Four particles on a line with contact forces, of masses 1, 2, 2 and ∞

In the 1D continuum (ħ = 1), four particles with masses 1, 2, 2 and ∞ have
H = p₁²/2 + p₂²/4 + p₃²/4 − 6δ(x₁₂) − 2δ(x₁₃) − 4δ(x₁₄) − δ(x₂₃) − 2δ(x₂₄) − 2δ(x₃₄).
E is the bottom of the spectrum, with particle 4 fixed, with no exchange symmetry imposed. Here xᵢⱼ = xᵢ − xⱼ.

Final and intermediate bounds are rounded outwards (lower ones down, upper ones up). Percentage gaps come from the printed bounds.

1. Pairs. If the momentum k is conjugate to a separation x, the lowest level of ak² − gδ(x) is −g²/(4a). A sum of such terms is at least the sum of their minima, and repulsions can be dropped. If each particle splits its kinetic energy equally among its pairs, they get a = 1/4, 1/4, 1/6, 1/6, 1/12, 1/12, and E ≥ −(36/(1/4) + 4/(1/4) + 16/(1/6) + 1/(1/6) + 2·4/(1/12))/4 = −89.5.

2. Local energy. The kinks of ψ = exp(−(1/3)(12|x₁₂| + 4|x₁₃| + 12|x₁₄| + 3|x₂₃| + 12|x₂₄| + 12|x₃₄|)) cancel every δ. With the particles in a given order, ψ decays along each gap at a rate that sums the coefficients across it. Let Q = Σ (change of rate at a particle)²/(its mass). With rates in units of 1/3, Hψ/ψ = −(1/18)Q. Up to symmetry the orders are
1234: rates 28, 31, 36; Q = 28² + 3²/2 + 5²/2 = 801
1243: rates 28, 31, 19; Q = 28² + 3²/2 + 19²/2 = 969
1324: rates 28, 39, 36; Q = 28² + 11²/2 + 3²/2 = 849
1342: rates 28, 39, 27; Q = 28² + 11²/2 + 27²/2 = 1209
1423: rates 28, 40, 19; Q = 28² + 21²/2 + 19²/2 = 1185
1432: rates 28, 40, 27; Q = 28² + 13²/2 + 27²/2 = 1233
2134: rates 27, 31, 36; Q = 27²/2 + 4² + 5²/2 = 393
2143: rates 27, 31, 19; Q = 27²/2 + 4² + 19²/2 = 561
2314: rates 27, 40, 36; Q = 27²/2 + 13²/2 + 4² = 465
2413: rates 27, 39, 19; Q = 27²/2 + 20² + 19²/2 = 945
3124: rates 19, 39, 36; Q = 19²/2 + 20² + 3²/2 = 585
3214: rates 19, 40, 36; Q = 19²/2 + 21²/2 + 4² = 417
By Barta's inequality the worst order, 1432, gives E ≥ −(1/18)·1233 = −68.5.

3. The same ψ as a trial state. An order's weight is its relative multiplicity (1 unless marked) over the product of its rates:
Σ weights = 1/31248 + 1/16492 + 1/39312 + 1/29484 + 1/21280 + 1/30240 + 1/30132 + 1/15903 + 1/38880 + 1/20007 + 1/26676 + 1/27360 ≤ 0.00047787,
Σ weights·Q = 801/31248 + 969/16492 + 849/39312 + 1209/29484 + 1185/21280 + 1233/30240 + 393/30132 + 561/15903 + 465/38880 + 945/20007 + 585/26676 + 417/27360 ≥ 0.38813,
so E ≤ −(1/18)·0.38813/0.00047787 ≤ −45.12.

Result: −68.5 ≤ E ≤ −45.12. Relative to the trial state's total binding, 45.12, the gaps are 98.4% (equal shares) and 51.8% (local energy). Orders equivalent to 1432 hold 6.9% of ψ², and those equivalent to 2143, with the largest weight, hold 13.2%.

The same argument bounds each pair of fragments. Their largest Q add up to one of these values, each shown for one split:
234 and 1: 15²/2 + 15²/2 = 225
134 and 2: 16² + 16²/2 = 384
124 and 3: 24² + 24²/2 = 864
123 and 4: 16² + 1²/2 + 15²/2 = 369
34 and 12: 12²/2 + 12² + 12²/2 = 288
24 and 13: 12²/2 + 4² + 4²/2 = 96
23 and 14: 3²/2 + 3²/2 + 12² = 153
So the break-up threshold is at least −(1/18)·864 = −48, which is too low for −45.12 to prove binding.

Second case. Four particles with masses 2, 2, 1 and ∞ have
H = p₁²/4 + p₂²/4 + p₃²/2 + δ(x₁₂) − δ(x₁₃) − 2δ(x₁₄) − δ(x₂₃) − 2δ(x₂₄) − 4δ(x₃₄).

1. Pairs. If each particle splits its kinetic energy equally among its attractive pairs, they get a = 7/24, 1/8, 7/24, 1/8, 1/6, and E ≥ −(2/(7/24) + 2·4/(1/8) + 16/(1/6))/4 = −292/7 ≥ −41.72.

2. Local energy. The kinks of ψ = exp(−(1/3)(−3|x₁₂| + 2|x₁₃| + 12|x₁₄| + 2|x₂₃| + 12|x₂₄| + 12|x₃₄|)) cancel every δ. With rates in units of 1/3, Hψ/ψ = −(1/18)Q. Up to symmetry the orders are
1234: rates 11, 28, 36; Q = 11²/2 + 17²/2 + 8² = 269
1243: rates 11, 28, 16; Q = 11²/2 + 17²/2 + 16² = 461
1324: rates 11, 23, 36; Q = 11²/2 + 12² + 13²/2 = 289
1342: rates 11, 23, 11; Q = 11²/2 + 12² + 11²/2 = 265
1423: rates 11, 23, 16; Q = 11²/2 + 7²/2 + 16² = 341
3124: rates 16, 23, 36; Q = 16² + 7²/2 + 13²/2 = 365
By Barta's inequality the worst order, 1243, gives E ≥ −(1/18)·461 = −461/18 ≥ −25.62.

3. The same ψ as a trial state.
Σ weights = 1/11088 + 1/4928 + 1/9108 + 1/2783 + 1/4048 + 1/13248 ≤ 0.0010848,
Σ weights·Q = 269/11088 + 461/4928 + 289/9108 + 265/2783 + 341/4048 + 365/13248 ≥ 0.35654,
so E ≤ −(1/18)·0.35654/0.0010848 ≤ −18.25.

Result: −25.62 ≤ E ≤ −18.25. Relative to the trial state's total binding, 18.25, the gaps are 129% (equal shares) and 40.4% (local energy). Orders equivalent to 1243 hold 18.7% of ψ², and those equivalent to 1342, with the largest weight, hold 33.1%.

The same argument bounds each pair of fragments. Their largest Q (0 for one without attraction) add up to one of these values, each shown for one split:
234 and 1: 14²/2 + 14² = 294
124 and 3: 9²/2 + 15²/2 = 153
123 and 4: 1²/2 + 5²/2 + 4² = 29
34 and 12: 12² = 144
24 and 13: 12²/2 + 2²/2 + 2² = 78
So the break-up threshold is at least −(1/18)·294 ≥ −16.34, and the cluster is bound by at least 1.91.

Third case. Four particles with masses 2, 2, 1 and ∞ have
H = p₁²/4 + p₂²/4 + p₃²/2 − δ(x₁₂) − 6δ(x₁₃) − 2δ(x₁₄) − δ(x₂₄) − 4δ(x₃₄).

1. Pairs. If each particle splits its kinetic energy equally among its attractive pairs, they get a = 5/24, 1/3, 1/12, 1/8, 1/4, and E ≥ −(1/(5/24) + 36/(1/3) + 4/(1/12) + 1/(1/8) + 16/(1/4))/4 = −58.2.

2. Local energy. The kinks of ψ = exp(−(|x₁₂| + 4|x₁₃| + 4|x₁₄| + 2|x₂₄| + 4|x₃₄|)) cancel every δ. With rates in units of 1, Hψ/ψ = −(1/2)Q. Up to symmetry the orders are
1234: rates 9, 10, 10; Q = 9²/2 + 1²/2 = 41
1243: rates 9, 10, 8; Q = 9²/2 + 1²/2 + 8² = 105
1324: rates 9, 9, 10; Q = 9²/2 + 1²/2 = 41
1342: rates 9, 9, 3; Q = 9²/2 + 3²/2 = 45
1423: rates 9, 11, 8; Q = 9²/2 + 3²/2 + 8² = 109
1432: rates 9, 11, 3; Q = 9²/2 + 8² + 3²/2 = 109
2134: rates 3, 10, 10; Q = 3²/2 + 7²/2 = 29
2143: rates 3, 10, 8; Q = 3²/2 + 7²/2 + 8² = 93
2314: rates 3, 11, 10; Q = 3²/2 + 8² + 1²/2 = 69
2413: rates 3, 9, 8; Q = 3²/2 + 1²/2 + 8² = 69
3124: rates 8, 9, 10; Q = 8² + 1²/2 + 1²/2 = 65
3214: rates 8, 11, 10; Q = 8² + 3²/2 + 1²/2 = 69
By Barta's inequality a worst order, 1423, gives E ≥ −(1/2)·109 = −54.5.

3. The same ψ as a trial state.
Σ weights = 1/900 + 1/720 + 1/810 + 1/243 + 1/792 + 1/297 + 1/300 + 1/240 + 1/330 + 1/216 + 1/720 + 1/880 = 733/24300 ≤ 0.030165,
Σ weights·Q = 41/900 + 105/720 + 41/810 + 45/243 + 109/792 + 109/297 + 29/300 + 93/240 + 69/330 + 69/216 + 65/720 + 69/880 ≥ 2.1132,
so E ≤ −(1/2)·2.1132/0.030165 ≤ −35.02.

Result: −54.5 ≤ E ≤ −35.02. Relative to the trial state's total binding, 35.02, the gaps are 66.2% (equal shares) and 55.6% (local energy). Orders equivalent to 1423 hold 4.2% of ψ², and those equivalent to 2413, with the largest weight, hold 15.3%.

The same argument bounds each pair of fragments. Their largest Q add up to one of these values, each shown for one split:
234 and 1: 2²/2 + 4² = 18
134 and 2: 8²/2 + 8² = 96
124 and 3: 5²/2 + 3²/2 = 17
123 and 4: 5²/2 + 1²/2 + 4² = 29
24 and 13: 2²/2 + 4²/2 + 4² = 26
23 and 14: 4²/2 = 8
So the break-up threshold is at least −(1/2)·96 = −48, which is too low for −35.02 to prove binding.